Dicke model of 4 qubits with a direct dipole coupling

N = 4 qubits with Pauli matrices X, Y, Z couple to an untruncated mode through q = a + a† and y = ΣXᵢ/√N. In units of a's quantum,
H = a†a + 0.25ΣZᵢ + 0.4qy − 0.1y².
Enclose the ground energy E over all spin sectors, and ⟨q²⟩.

Bounds are rounded outwards (lower ones down, upper ones up), and product states' energies are rounded up. Gaps come from the printed numbers.

With |A|² = A†A, a†a = |a − a†|²/4 + q²/4 − 1/2, so the commuting coordinates x = (q, y) have the potential xᵀKx/4, with K = [1, 0.8; 0.8, −0.4]. The qubits' splitting is Δ = 0.5. If their total spin were an oscillator (Holstein–Primakoff), the squared frequencies would be the eigenvalues of diag(1, 0.5)(K + diag(0, 0.5)), so z² − 1.05z − 0.27 = 0 and z ≈ −0.214, 1.26. A negative root means that ⟨X⟩ = 0 is unstable at large N, so there is no estimate. A product state with ⟨X⟩ = 0.847, and each mode in its best Gaussian state, gives E ≤ −1.3059. Ritz's method on 405 permutation-symmetric states about ⟨X⟩ = 0 gives E ≤ −1.3811, a gain of C ≈ 0.0752.

From below, subtract |A|²/4 for one operator A on each mode and each qubit, as if the ground state were a Gaussian in x.
For a: A = (a − a†) + 0.95q + 0.72y. Its commutator leaves (0.95 − 1)/2 = −0.025.
For a qubit: A = −icY + 1.03(X − y/√4) + (0.28q + 0.35y)/√4. Its own X has the weight 1.03 + (0.35 − 1.03)/4 = 0.86, so c = 0.5/0.86 ≈ 0.58140 makes the commutator supply 0.25Z. In the sum over the group, Σ(X − y/√N)² = N − y² and its cross terms cancel, so the group costs 4(c² + 1.03²)/4 ≤ 1.399.
Let W's rows be the linear forms in x that end each A. What is left of K is
K + diag(0, 1.03²) − WᵀW = [0.0191, 0.018; 0.018, 0.02].
That is positive semidefinite, with the nonzero pivots 0.019, 0.0030, so E ≥ −0.025 − 1.399 = −1.424.

With more digits, and with parts of W left out:
restriction | lower bound | gap/C | time
no x in the mode's A (adiabatic) | −1.809 | 5.7 | 10 ms
W diagonal | −1.828 | 5.9 | 10 ms
no q in the qubits' A | −1.443 | 0.82 | 10 ms
no y in the mode's A | −1.699 | 4.2 | 10 ms
no restriction | −1.4163 | 0.47 | 10 ms

Re-optimized squares give H + 0.05q² ≥ −1.3014 and H − 0.05q² ≥ −1.5814. Subtracting E ≤ −1.3811 and dividing shows 1.594 ≤ ⟨q²⟩ ≤ 4.006 in the ground state, where a's vacuum has 1.

With one thing changed, and C taken afresh in each row:
change | product state's ⟨X⟩ | its energy | oscillator estimate | E | gap/C
mode–qubit couplings × 0.25 | 0 | −1.10000 | −1.15915 | [−1.12981, −1.12922] | 0.020
× 0.5 | 0 | −1.1000 | unstable | [−1.1676, −1.1649] | 0.042
× 0.75 | 0.653 | −1.138 | unstable | [−1.251, −1.238] | 0.13
× 1.5 | 0.958 | −1.983 | unstable | [−2.063, −2.002] | 3.2
× 2 | 0.985 | −3.0473 | unstable | [−3.1021, −3.0536] | 7.7
each N × 4 | 0.87 | −5.145 | unstable | [−5.240, −5.169] | 3.0
each N × 20 | 0.876 | −25.630 | unstable | [−25.721, −25.652] | 3.1